Two qubits with antisymmetric exchange, and one mode with anisotropic coupling

With Pauli matrices X, Y, Z and an untruncated oscillator a, in units of a's quantum,
H = Z₁ + 2Z₂ + 0.5(X₁Z₂ − Z₁X₂) + a†a + [(0.4X₁ + 0.2iY₁ + 0.2X₂ + 0.1iY₂)a† + h.c.].
Bound the ground energy E from below, by sums of squares and by constraints on the ground state's moments.

Bounds are rounded outwards (lower ones down, upper ones up). Gaps and percentages come from the printed numbers.

H is real. A Ritz state with up to 6 quanta gives E ≤ −3.31296856, which is S ≈ 0.133 below the uncoupled level at −3.180. Dropping the square A†A with A = 0.4X₁ + 0.2iY₁ + 0.2X₂ + 0.1iY₂ + a leaves −0.25 + 1.16Z₁ + 2.04Z₂ − 0.16X₁X₂ + 0.5(X₁Z₂ − Z₁X₂) − 0.04Y₁Y₂, so E ≥ −3.6122, a gap of 2.2 S.

Any other squares A†A may be dropped too, if what remains acts on the qubits alone. Letting A combine a, a† and qubit operators of the same symmetry gives −3.3183, closing 98% of that gap. Further terms in A, the best pair first, with the runners-up in brackets:
Z₁a and Z₁a†: −3.31330, 99.9% closed (in their place, the pair with Z₁Z₂a would reach about −3.31359 and that with X₁X₂a −3.31484).

Pruned and rounded, such a certificate is H = R + Σ Qᵢⱼvᵢ†vⱼ, with Q positive semidefinite and given by its lower triangle:
v = (X₁, iY₁, Z₁, X₂, iY₂, a, a†),
Q = [0.433; −0.422, 0.473; 0.112, −0.141, 0.047; 0.261, −0.268, 0.075, 0.162; −0.292, 0.317, −0.093, −0.184, 0.215; 0.222, 0.001, −0.06, 0.087, −0.034, 0.915; 0.178, −0.199, 0.06, 0.113, −0.134, 0, 0.085].
Expanding reproduces H's terms with oscillators, here up to adjoints:
X₁a: 0.222 + 0.178 = 0.4
iY₁a: −0.001 − 0.199 = −0.2
X₂a: 0.087 + 0.113 = 0.2
iY₂a: 0.034 − 0.134 = −0.1
a†a: 0.915 + 0.085 = 1
Z₁a: −0.06 + 0.06 = 0
What remains is R = −1.415 + 0.282X₁ + 0.156Z₁ + 1.632Z₂ − 0.522X₁X₂ + 0.5X₁Z₂ − 0.634Y₁Y₂ − 0.65Z₁X₂, whose lowest eigenvalue gives E ≥ −3.329. This short version closes 95% of the first gap.

Allowing every A that is linear in the oscillator is the same as minimizing ⟨H⟩ over moments of degree 2 with all ⟨A†A⟩ ≥ 0, and gives −3.31296857. An eigenstate also has ⟨[H, O]⟩ = 0.
A ground state has ⟨O†[H, O]⟩ ≥ 0 as well, since O cannot lower its energy. One case limits the fourth moment:
O = a²: ⟨0.8X₁a†²a + 0.4iY₁a†²a + 0.4X₂a†²a + 0.2iY₂a†²a + 2a†²a²⟩ ≤ 0.

With O running over the products whose commutator fits the degree, and ⟨Oᵢ†[H, Oⱼ]⟩ a positive matrix, these constraints leave the bound at −3.31296857, a gap of 7.5e-8 S, both at degree 2 (51 moments, 40 ms) and at degree 4 (125 moments, 0.1 s). The solver's residuals are bounded with the ground state's ‖aᵏψ‖ ≤ 0.9ᵏ, which follows from taking those powers for O. Maximizing ⟨H⟩ under all the constraints gives E ≤ −3.3129685 with no trial state.

With ⟨H⟩ held below the Ritz bound, the squares and commutators of degree 4, with the limits on fourth moments, enclose these moments of the equal mixture of ground states:
moment | optimum with squares of degree 2 (uncertified) | proved
⟨Z₁⟩ | −0.824 | [−0.8243, −0.8242]
⟨Z₂⟩ | −0.969 | [−0.9691, −0.9690]
⟨X₁Z₂⟩ | −0.460 | [−0.4604, −0.4603]
⟨Z₁X₂⟩ | 0.214 | [0.2140, 0.2141]
⟨X₁a⟩ | −0.220 | [−0.2196, −0.2195]
⟨iY₁a⟩ | 0.153 | [0.1527, 0.1528]
⟨X₂a⟩ | −0.051 | [−0.0507, −0.0506]
⟨iY₂a⟩ | 0.054 | [0.0542, 0.0543]
⟨a²⟩ | 0.062 | [0.0619, 0.0620]